Gap of a valence-bond solid of spin 3

An infinite chain repeats the sites A, B, of spins 3, 3. H = Σhᵢ has P(6) on AB and 3P(2) + 2P(3) + 2P(4) + 3P(5) + 3P(6) on BA, where P(J) projects two neighbours on total spin J. Bound the bulk gap Δ.

All bounds are rounded outwards (lower ones down, upper ones up). The percentage width comes from the printed bounds, as does the factor after “at least”, which is rounded down.

The ground state Ω has n = 1, 5 spin-½ singlets on AB, BA, which caps J at 5, 1, and is unique by the AKLT argument. With x = Sᵢ·Sᵢ₊₁:
AB: J = 0, 1, 2, 3, 4, 5, 6 has x = −12, −11, −9, −6, −2, 3, 9, so h = (x + 12)(x + 11)(x + 9)(x + 6)(x + 2)(x − 3)/7484400
BA: J = 0, 1, 2, 3, 4, 5, 6 has x = −12, −11, −9, −6, −2, 3, 9, so h = (x + 12)(x + 11)(119x⁴ − 578x³ − 5709x² + 5832x + 61236)/1496880

Upper bounds. The single mode ΣuᵢSᵢᶻΩ is orthogonal to Ω. Sᵢᶻ raises a bond's total spin J by at most 1, so the bond costs K|uᵢ − uᵢ₊₁|², with K the product of the top J's probability, the mean squared matrix element and the first penalty. Correlations are ⟨SᵢᶻSⱼᶻ⟩ = (Sᵢ+1)(Sⱼ+1)/3 times −n/(n+2) for each bond between.
bond | J: probability | squared element | K | −n/(n+2)
AB | 0: 1/21, 1: 20/147, 2: 10/49, 3: 5/21, 4: 11/49, 5: 22/147 | 5 → 6: 13/22 | 13/147 | −1/3
BA | 0: 3/7, 1: 4/7 | 1 → 2: 5/2 | 30/7 | −5/7
For uᵢ = (−1)ⁱ a cell has energy 2572/147 and squared norm 88/3, so Δ ≤ 643/1078. Optimizing a plane wave that alters Ω's matrix-product tensors on 1, 2 sites (16, 184 parameters, 0.1 s) gives Δ ≤ 0.188, 0.155 at a phase per cell of 0. On 1 site, waves with Sᶻ = 0, 1, 2 give 0.188, 0.188, 1.19.

On three sites the penalized spins of the two bonds overlap by 6j symbols. The lowest sectors of h₁ + h₂ with several states in which both bonds can be penalized:
sites | total spin | bond spins | overlaps | least nonzero level
ABA | 3 | 6 × 2,3,4,5,6 | [[5√65/84,√91/42,3√13/154,√143/924,1/924]] | 0.6264
ABA | 4 | 6 × 2,3,4,5,6 | [[√65/12,√1001/66,√195/66,√55/132,1/132]] | (E − 2)(E − 3)²(17424E³ − 104544E² + 158333E − 28314) = 0, E = 0.2058
ABA | 5 | 6 × 2,3,4,5,6 | [[√1430/66,√2002/66,3√10/22,√110/66,1/33]] | 2
ABA | 6 | 6 × 3,4,5,6 | [[√462/33,3√6/11,2√33/33,1/11]] | 2
ABA | 7 | 6 × 4,5,6 | [[2√17/11,√187/22,5/22]] | (E − 3)(121E² − 726E + 1036) = 0, E = (33 − √53)/11
ABA | 8 | 6 × 5,6 | [[√3/2,1/2]] | 3
BAB has the same least levels as ABA.
Over all sectors, listed or not, the nonzero levels are at least 0.2058 on ABA and BAB. As H² ≥ Σ(hᵢ + hᵢ₊₁)² − Σhᵢ², and h² is at most its largest weight times h, H² ≥ γH holds with γ, set by BA, equal to 0.2058 + 0.2058 − 3, which is not positive.

Lower bounds. Let εₘ be the least nonzero level of m consecutive terms with open ends. Terms more than 1 apart commute, so their products are ≥ 0, and ‖h‖ ≤ 3. Squaring the block and adding its translates, as Knabe did, then gives Δ ≥ (mεₘ − 3)/(m − 1), which no length below makes positive. More flexibly, a semidefinite program makes Σᵢⱼhᵢhⱼ/(m − |i − j|) − γΣhᵢ/m + Y⊗1 − 1⊗Y ≥ 0 on the block, where Y acts on the excited states of m − 1 terms, within each total spin. Over all translates Y cancels and only distant products are missing, so H² ≥ γH and Δ ≥ γ.
m | largest matrix | εₘ ≥ | its total spin and sites | unknowns in Y | γ | seconds
2 | 7 | 0.2058 | 4, ABA | 6 | fails (≈ −1.1) | 0.06
3 | 33 | 0.1802 | 1, BABA | 188 | fails (≈ −0.020) | 0.4
4 | 189 | 0.1779 | 4, ABABA | 5778 | 0.128 | 49

What mattered at m = 4. Each version of that inequality is limited by a worst block state (uncertified), whose products at distance 0, 1, … add up to about the best γ, in units of its energy. With Y = 0 it has 20, 30, 30, 20% of its energy on successive terms (averaged over degenerate states), whereas Y forces equal shares, on average over where the block starts.
version | % of its energy in the leading parts of h | products by distance | γ
Y = 0 | AB(6): 72, BA(2): 20, BA(3): 7, BA(4): 1, the rest: <1 | 1.483, −1.847, 0.213, 0.005 | none
no products beyond distance 1 | AB(6): 69, BA(2): 21, BA(3): 8, BA(4): 2, the rest: <1 | 1.513, −1.860 | none
full | AB(6): 78, BA(2): 17, BA(3): 5, BA(4): <1, the rest: <1 | 1.395, −1.520, 0.246, 0.009 | 0.128

So 0.128 ≤ Δ ≤ 0.155, a width of 17% of the upper bound. The bound from the best explicit u above is too high by a factor of at least 3.8.